Certified correlations of the spin-½ Heisenberg J₂–J₃ chain

Each site n ∈ ℤ has a spin Sₙ of length ½ (ħ = 1), and

H = Σₙ [−Sₙ·Sₙ₊₂ + 1.5 Sₙ·Sₙ₊₃].

Bound the mean of O = Sₙ·Sₙ₊₃, averaged over n, in every ground state, and then other correlations.

Bounds, including those on probabilities, are rounded outwards (lower ones down, upper ones up). Widths and probabilities come from the printed bounds.

The spectrum of O runs from −0.75 to 0.25. A matrix-product state of bond dimension χ = 48 has energy at most U = −0.808 per site. A ground state of H is a trial state for H + tΣₙO, so if that operator's energy is at least L(t), then t⟨O⟩ ≥ L(t) − U.

For t = −1, that operator is the sum of the translates of

K = −0.5 S₁·S₃ − 0.5 S₂·S₄ + 0.5 S₁·S₄.

For total spin 0, with S₁ + S₂ of length 0 or 1, the matrix is [[0, 3√3/8], [3√3/8, 1/4]]. The sectors of K begin at (1 − 2√7)/8 ≈ −0.5364 for total spin 0, −0.479 for 1 and −0.125 for 2. So ⟨O⟩ ≤ (−0.537 + 0.808)/(−1) ≤ −0.271.

Averaged over translations, any state's density matrix on S₁…S₉ has equal marginals on its first and last eight spins. Minimizing the energy over all such matrices, at round values of t picked with hindsight from the optimization below, gives:

t | L(t) | ⟨O⟩
−2 | −0.376 | ≤ −0.216
−1 | −0.439 | ≤ −0.369
−0.5 | −0.644 | ≤ −0.328
2 | −1.802 | ≥ −0.497
5 | −3.279 | ≥ −0.495
10 | −5.766 | ≥ −0.496

With t optimized for each side, and shown rounded, the interval closes as follows. Each row rests on separate certificates, which are not printed. At infinite t, H drops out, which leaves a bound on O alone, such as an end of its spectrum. Widths are fractions of the operator's spectral range.

cluster | L(0) | best t (lower, upper) | ⟨O⟩ | width | time
S₁…S₄ | −1.185 | ∞, −1.5 | −0.75 to −0.371 | 38% | 0.05 s
S₁…S₅ | −1.185 | ∞, −1.5 | −0.75 to −0.371 | 38% | 0.06 s
S₁…S₆ | −1.185 | ∞, −1.5 | −0.75 to −0.371 | 38% | 0.08 s
S₁…S₇ | −0.897 | 5.7, −1.5 | −0.496 to −0.371 | 13% | 0.1 s
S₁…S₈ | −0.897 | 5.4, −1.5 | −0.496 to −0.371 | 13% | 0.2 s
S₁…S₉ | −0.858 | 3.9, −1.3 | −0.494 to −0.373 | 12% | 0.6 s

Without any U, S₁…S₉ allows −0.501 to 0.25; with U = −0.62499 (χ = 1), −0.501 to −0.249; with U = −0.674 (χ = 2), −0.501 to −0.282; with U = −0.767 (χ = 4), −0.500 to −0.344; with U = −0.8002 (χ = 8), −0.496 to −0.367.

The same method bounds other means. The last two columns, from the density matrix that gives L(0) and from the trial state, are uncertified.

operator | spectral range | proved on S₁…S₉ | width | at L(0) | trial state
Sₙ·Sₙ₊₂ | 1 | 0.067 to 0.248 | 18% | 0.190 | 0.198
Sₙ·Sₙ₊₃ | 1 | −0.494 to −0.373 | 12% | −0.445 | −0.407
Sₙ·Sₙ₊₁ | 1 | −0.348 to −0.052 | 30% | −0.220 | −0.223
Sₙ·Sₙ₊₄ | 1 | 0.033 to 0.249 | 22% | 0.195 | 0.184
Sₙ·Sₙ₊₅ | 1 | −0.406 to −0.057 | 35% | −0.220 | −0.209
Sₙ·Sₙ₊₆ | 1 | 0.147 to 0.25 | 10% | 0.246 | 0.201
Sₙ·Sₙ₊₇ | 1 | −0.466 to 0.013 | 48% | −0.273 | −0.174

These averages over n have consequences. The spins Sₙ and Sₙ₊₃ are entangled for at least some n, as −0.373 < −0.25, the limit for separable states, and form a singlet with mean probability 62.3 to 74.4%. The sign of ⟨Sₙ·Sₙ₊₇⟩ stays open.